Testing a bound from the variance for a hindered plane rotor

(a) A plane rotor has H = −d²/dθ² + V with V = −cos 2θ, on 2π-periodic functions and in units of its rotational constant. E₀ is its lowest energy among states odd in θ. Writing ψ = f(θ) sin θ turns H into −∇² + V on f, where ∇²f = f″ + 2f′ cot θ, with weight sin²θ, and V gains the constant 1. With c = cos θ ∈ [−1, 1] and the constant 1 included, V = 2 − 2c². The state f = 1 − c²/4 has mean energy η and variance σ². Let C = η − σ²/8, which is Temple's formula with the free problem's first spacing among states even in c. Prove or refute the claim E₀ ≥ C.
(b) As in (a), with V = −2 cos 2θ (which becomes 3 − 4c²).

Bounds are rounded outwards (lower ones down, upper ones up), energy variances are rounded up, and in the proof C is rounded towards E₀. Gaps and percentages come from the rounded numbers as printed.

(a) For f = 1 − c²/4, (H − 2)f = c⁴/2 − 4c² + 1/2. Averaging over the normalized measure, ⟨cⁿ⁺²⟩/⟨cⁿ⟩ = (n + 1)/(n + 4) and odd moments vanish, so ⟨c²⟩ = 1/4, ⟨c⁴⟩ = 1/8, ⟨c⁶⟩ = 5/64 and ⟨c⁸⟩ = 7/128. Then
  ‖f‖² = ⟨c⁴/16 − c²/2 + 1⟩ = 1/128 − 1/8 + 1 = 113/128
  (f, (H − 2)f) = ⟨−c⁶/8 + 3c⁴/2 − 33c²/8 + 1/2⟩ = −5/512 + 3/16 − 33/32 + 1/2 = −181/512
  ‖(H − 2)f‖² = ⟨c⁸/4 − 4c⁶ + 33c⁴/2 − 4c² + 1/4⟩ = 7/512 − 5/16 + 33/16 − 1 + 1/4 = 519/512
so η = 2 + (−181/512)/(113/128) = 723/452 and σ² = (519/512)/(113/128) − (181/452)² < 0.988. Exactly, σ² = 201827/204304, so C = 723/452 − (201827/204304)/8 > 1.47607. Temple's inequality would need a proof that the rest of the spectrum among states even in c lies above 723/452 + 8 = 4339/452.

Take f = 1 + c²/4, so that f′ = −(c/2) sin θ. Averaging over the normalized measure, ⟨cⁿ⁺²⟩/⟨cⁿ⟩ = (n + 1)/(n + 4) and odd moments vanish, so ⟨c²⟩ = 1/4, ⟨c⁴⟩ = 1/8 and ⟨c⁶⟩ = 5/64. Then
  norm = ⟨c⁴/16 + c²/2 + 1⟩ = 1/128 + 1/8 + 1 = 145/128
  kinetic = ⟨−c⁴/4 + c²/4⟩ = −1/32 + 1/16 = 1/32
  potential = ⟨−c⁶/8 − 7c⁴/8 − c² + 2⟩ = −5/512 − 7/64 − 1/4 + 2 = 835/512
and E₀ ≤ (1/32 + 835/512)/(145/128) = 851/580 < 1.46725. That is less than C, so the claim is false.

A valid lower bound. For real W(θ), integrating ‖f′ + Wf‖² by parts gives H = A†A + U, with A = d/dθ + W and U = V + div W − W², where div W = W′ + 2W cot θ. As A†A ≥ 0, E₀ ≥ inf U, and a number lies under U if the difference can be written with no negative term. With W = ac sin θ, U = a²c⁴ + (−a² + 4a − 2)c² + 2 − a, and inf U is largest near a = 0.527. For W = (13c/25) sin θ,
  div W = 52c²/25 − 13/25 and W² = 169c²/625 − 169c⁴/625
  U = 169c⁴/625 − 119c²/625 + 37/25
  U − 723/500 = 169c⁴/625 − 119c²/625 + 17/500 = (833/3125)(c² − 5/14)² + 12c⁴/3125 ≥ 0
so E₀ ≥ 723/500 = 1.446.

So 1.44600 ≤ E₀ ≤ 1.46725, a gap of 0.86% of the height above the bottom of the well (2.47). Numerically (uncertified) E₀ ≈ 1.466767. On the same scale the lower bound misses it by 0.84%, and the upper by 0.020%. C ≈ 1.476073 lies above the numerical E₀ by 0.38% of that scale. The next level among states even in c is near 9.02, against η ≈ 1.60.

(b) For f = 1 − c²/4, (H − 2)f = c⁴ − 25c²/4 + 3/2. Averaging over the normalized measure, ⟨cⁿ⁺²⟩/⟨cⁿ⟩ = (n + 1)/(n + 4) and odd moments vanish, so ⟨c²⟩ = 1/4, ⟨c⁴⟩ = 1/8, ⟨c⁶⟩ = 5/64 and ⟨c⁸⟩ = 7/128. Then
  ‖f‖² = ⟨c⁴/16 − c²/2 + 1⟩ = 1/128 − 1/8 + 1 = 113/128
  (f, (H − 2)f) = ⟨−c⁶/4 + 41c⁴/16 − 53c²/8 + 3/2⟩ = −5/256 + 41/128 − 53/32 + 3/2 = 37/256
  ‖(H − 2)f‖² = ⟨c⁸ − 25c⁶/2 + 673c⁴/16 − 75c²/4 + 9/4⟩ = 7/128 − 125/128 + 673/128 − 75/16 + 9/4 = 243/128
so η = 2 + (37/256)/(113/128) = 489/226 and σ² = (243/128)/(113/128) − (37/226)² < 2.13. Exactly, σ² = 108467/51076, so C = 489/226 − (108467/51076)/8 > 1.898. Temple's inequality would need a proof that the rest of the spectrum among states even in c lies above 489/226 + 8 = 2297/226.

Take f = 1 + c²/2, so that f′ = −c sin θ. Averaging over the normalized measure, ⟨cⁿ⁺²⟩/⟨cⁿ⟩ = (n + 1)/(n + 4) and odd moments vanish, so ⟨c²⟩ = 1/4, ⟨c⁴⟩ = 1/8 and ⟨c⁶⟩ = 5/64. Then
  norm = ⟨c⁴/4 + c² + 1⟩ = 1/32 + 1/4 + 1 = 41/32
  kinetic = ⟨−c⁴ + c²⟩ = −1/8 + 1/4 = 1/8
  potential = ⟨−c⁶ − 13c⁴/4 − c² + 3⟩ = −5/64 − 13/32 − 1/4 + 3 = 145/64
and E₀ ≤ (1/8 + 145/64)/(41/32) = 153/82 < 1.866. That is less than C, so the claim is false.

A valid lower bound. With W = ac sin θ, U = a²c⁴ + (−a² + 4a − 4)c² + 3 − a, and inf U is largest near a = 1.07. For W = c sin θ,
  div W = 4c² − 1 and W² = c² − c⁴
  U = c⁴ − c² + 2
  U − 7/4 = c⁴ − c² + 1/4 = (c² − 1/2)² ≥ 0
so E₀ ≥ 7/4 = 1.75.

So 1.750 ≤ E₀ ≤ 1.866, a gap of 3.0% of the height above the bottom of the well (3.86). Numerically (uncertified) E₀ ≈ 1.8591. On the same scale the lower bound misses it by 2.8%, and the upper by 0.18%. C ≈ 1.8983 lies above the numerical E₀ by 1.0% of that scale. The next level among states even in c is near 9.08, against η ≈ 2.16.